Slowest relaxation of a stirred mixture of 3 species

N particles react by
2A ⇌ A + B, k = 1 forward, 1 back
A + B ⇌ 2B, k = 1 forward, 1 back
B + C ⇌ 2C, k = 3 forward, 1 back
at rates k·nn′/N, or k·n(n − 1)/N for like reactants. Bound the master equation's least nonzero decay rate Δ, over all compositions, as N → ∞.

All bounds are rounded outwards (lower ones down, upper ones up). The percentage width comes from the printed bounds.

Write dp/dt = −Hp/N. Detailed balance holds at A:B:C = 1:1:3, so H is similar to a sum of positive terms hᵢⱼ, one for each pair of particles. Two particles: H = [[2,−1,0], [−2,2,−2], [0,−1,2]] on AA,AB,BB; H = [[3,−2], [−3,2]] on BC,CC; and H = 0 on any other pair. So a pair term has norm 5.

Upper bounds. The fractions obey a′ = −a² + b², b′ = a² − b² − 3bc + c², c′ = 3bc − c². Near an equilibrium, linear observables are eigenfunctions up to an error of order 1/√N, so each nonzero eigenvalue x of the linearized dynamics is at least Δ. Among the species present, its matrix is minus the Jacobian. For absent species it is instead minus the rate matrix of one such particle in that background, which counts as lost when a reaction leaves two of them. For example, by composition A:B:C,
1:1:0 has [[2,−2,0], [−2,2,0], [0,0,3]]/2, x(2x − 3)(x − 2) = 0, so Δ ≤ 3/2.
1:1:3 has [[2,−2,0], [−2,11,−3], [0,−9,3]]/5, x(5x² − 16x + 6) = 0, so Δ ≤ (8 − √34)/5 ≤ 0.4339.

Lower bounds. H² sums products of pair terms that coincide (≥ 0), share one particle (T) or are disjoint (R ≥ 0). If T + tR ≥ κH for n particles and some fixed t, averaging over the n-subsets of N particles gives T + tR(n − 3)/(N − 3) ≥ κH(N − 2)/(n − 2). For large N the left side is at most H², so Δ ≥ κ/(n − 2). For n = 3, κ is the least generalized eigenvalue away from the zero mode. On the classes of connected states on which H acts:
AAA,AAB,ABB,BBB: H = [[6,−2,0,0], [−6,6,−4,0], [0,−4,6,−6], [0,0,−2,6]], T = [[30,−16,6,0], [−48,42,−32,18], [18,−32,42,−48], [0,6,−16,30]], (κ − 2)(κ − 5)(κ − 8) = 0, κ = 2
AAC,ABC,ACC,BBC,BCC,CCC: H = [[2,−1,0,0,0,0], [−2,5,−2,−2,0,0], [0,−3,2,0,0,0], [0,−1,0,8,−2,0], [0,0,0,−6,8,−6], [0,0,0,0,−6,6]], T = [[0,−3,2,0,0,0], [−6,12,−4,−18,4,0], [6,−6,0,6,0,0], [0,−9,2,42,−22,12], [0,6,0,−66,72,−54], [0,0,0,36,−54,42]], κ⁵ − 10κ⁴ − 9κ³ + 144κ² − 18κ − 252 = 0, κ = −3.438
That proves nothing.
For n = 4, t = 1, κ is the least generalized eigenvalue away from the zero mode. On the classes of connected states on which H acts:
AAAA,AAAB,AABB,ABBB,BBBB: H = [[12,−3,0,0,0], [−12,12,−6,0,0], [0,−9,12,−9,0], [0,0,−6,12,−12], [0,0,0,−3,12]], T + R = [[144,−60,16,0,0], [−240,192,−120,48,0], [96,−180,208,−180,96], [0,48,−120,192,−240], [0,0,16,−60,144]], (κ − 4)(3κ − 28)(3κ − 44)(κ − 20) = 0, κ = 4
the 10 states connected to AAAC: κ = −2.690
That proves nothing.

Lower bounds on Δ as n grows. Knabe's version uses only the n-particle gap ε and the pair term's norm, and the other columns are κ/(n − 2):
n | largest matrix | gap ε of H ≥ | Knabe (ε − 5)/(n − 2) | t = 0 | t = 1 | t = 100 | seconds
3 | 6 | 0.4404 | none | fails (≈ −3.4) | fails (≈ −3.4) | fails (≈ −3.4) | 0.01
4 | 10 | 0.832 | none | fails (≈ −1.9) | fails (≈ −1.3) | fails (≈ −0.39) | 0.01
5 | 15 | 1.227 | none | fails (≈ −1.2) | fails (≈ −0.67) | 0.0254 | 0.02
7 | 28 | 2.047 | none | fails (≈ −0.64) | fails (≈ −0.16) | 0.342 | 0.02
10 | 55 | 3.327 | none | fails (≈ −0.31) | 0.0833 | 0.421 | 0.03
15 | 120 | 5.497 | 0.0382 | fails (≈ −0.084) | 0.226 | 0.4296 | 0.08
25 | 325 | 9.846 | 0.210 | 0.0724 | 0.319 | 0.4316 | 0.8

So 0.4316 ≤ Δ ≤ 0.4339, a width of 0.53% of the upper bound. A worst state (uncertified) at n = 25, t = 100 has mean composition 22:19:59%, against 20:20:60% for the best equilibrium above.